A waveguide of width 3 with three bulges

x | 0 | 2 | 4 | 8 | 10 | 14 | 16 | 22 | 23
ceiling | 3 | 5 | 0 | 3 | −1 | 2 | 1 | −2 | 1
floor | 0 | 0 | −2 | −2 | −3 | −3 | −2 | −3 | −2

Two hard walls run straight between these heights, and level beyond them. Bound the eigenvalues λₙ of −∇² below the continuum.

Bounds are rounded outwards (lower ones down, upper ones up), and all levels with the potential V are rounded down. Gaps and percentages come from the printed numbers, and those over 300% keep two significant digits.

The continuum's edge is π²/9 = 1.096623. A cross-section of width w costs at least V = π²/w², so the lowest level of −f″ + Vf is a lower bound. Trial states f(x) times the local transverse ground state instead see W = V + (π²(a² + ab + b²)/3 + (a − b)²/4)/w², where a and b are the floor's and ceiling's slopes. So every level of −f″ + Wf is an upper bound (Born–Huang).

x | w | a, b | Ww²
0 to 2 | 3 to 5 | 0, 1 | 4π²/3 + 1/4 = 13.41
2 to 4 | 5 to 2 | −1, −5/2 | 17π²/4 + 9/16 = 42.51
4 to 8 | 2 to 5 | 0, 3/4 | 19π²/16 + 9/64 = 11.86
8 to 10 | 5 to 2 | −1/2, −2 | 11π²/4 + 9/16 = 27.70
10 to 14 | 2 to 5 | 0, 3/4 | 19π²/16 + 9/64 = 11.86
14 to 16 | 5 to 3 | 1/2, −1/2 | 13π²/12 + 1/4 = 10.94
16 to 22 | 3 to 1 | −1/6, −1/2 | 121π²/108 + 1/36 = 11.09
22 to 23 | 1 to 3 | 1, 3 | 16π²/3 + 1 = 53.64

At the energy edge − κ², the solution that decays on the left starts with f′/f = κ. By Sturm, a level lies lower exactly if f has a node or ends with f′/f < −κ. In unit steps, integrate with each step's least V at κ = 0.67, and with its largest W at κ = 0.17. The integration carries unrounded values.

to x | w there | least V | f′/f | largest W | f′/f
1 | 4 | 0.617 | 0.381 | 1.490 | 0.471
2 | 5 | 0.395 | 0.074 | 0.838 | 0.147
3 | 7/2 | 0.395 | −0.188 | 3.470 | 1.439
4 | 2 | 0.806 | −0.046 | 10.627 | 3.087
5 | 11/4 | 1.305 | 0.517 | 2.965 | 1.446
6 | 7/2 | 0.806 | 0.447 | 1.568 | 0.836
7 | 17/4 | 0.546 | 0.234 | 0.968 | 0.393
8 | 5 | 0.395 | −0.034 | 0.657 | −0.059
9 | 7/2 | 0.395 | −0.323 | 2.262 | 0.849
10 | 2 | 0.806 | −0.249 | 6.926 | 2.402
11 | 11/4 | 1.305 | 0.371 | 2.965 | 1.426
12 | 7/2 | 0.806 | 0.385 | 1.568 | 0.834
13 | 17/4 | 0.546 | 0.200 | 0.968 | 0.392
14 | 5 | 0.395 | −0.063 | 0.657 | −0.059
15 | 4 | 0.395 | −0.364 | 0.684 | −0.538
16 | 3 | 0.617 | −0.626 | 1.216 | −0.814
17 | 8/3 | 1.097 | −0.515 | 1.559 | −1.308
18 | 7/3 | 1.388 | 0.145 | 2.036 | node
19 | 2 | 1.813 | 0.904 | 2.771 | –
20 | 5/3 | 2.467 | 1.314 | 3.991 | –
21 | 4/3 | 3.553 | 1.690 | 6.236 | –
22 | 1 | 5.552 | 2.207 | 11.085 | –
23 | 3 | 1.097 | 0.888 | 53.638 | –

The first ends above −0.67 with no node, so no level is below 0.6477. The second has a node, so λ₁ ≤ 1.068. These and finer steps give these levels, where with V only the first is a bound:

step | levels with V | with W
1 | 0.6516, 0.6965, 0.7576 | 1.0652
1/4 | 0.7435, 0.8007, 0.8552 | 0.9163
1/32 | 0.7721, 0.8385, 0.8901 | 0.8825

Cutting off a lead 1.5 widths down with a Robin wall of coefficient κ leaves a tail that costs at least its threshold minus κ². So λₙ is at least the smaller of that and the cut region's n-th level, which finite elements bound by Lehmann–Goerisch. The same functions, with tails that decay at the rate κ, give upper bounds. Binding is the edge minus the upper bound.

n | κ | lower | upper | binding/edge | gap/binding
1 | 0.4918 | 0.854695 | 0.854697 | 22.1% | 0.00083%
2 | 0.1919 | 1.05977 | 1.05978 | 3.36% | 0.027%
3 | 0.08488 | 1.089402 | 1.089414 | 0.66% | 0.17%

Neumann cuts at x = 0 and 23 leave level 4 at or above 1.526, so exactly three levels lie below the edge. Of the binding energies of the first three, in steps of 1/32, V gives 134%, 700% and 2900%, and W gives 89%, nothing and nothing.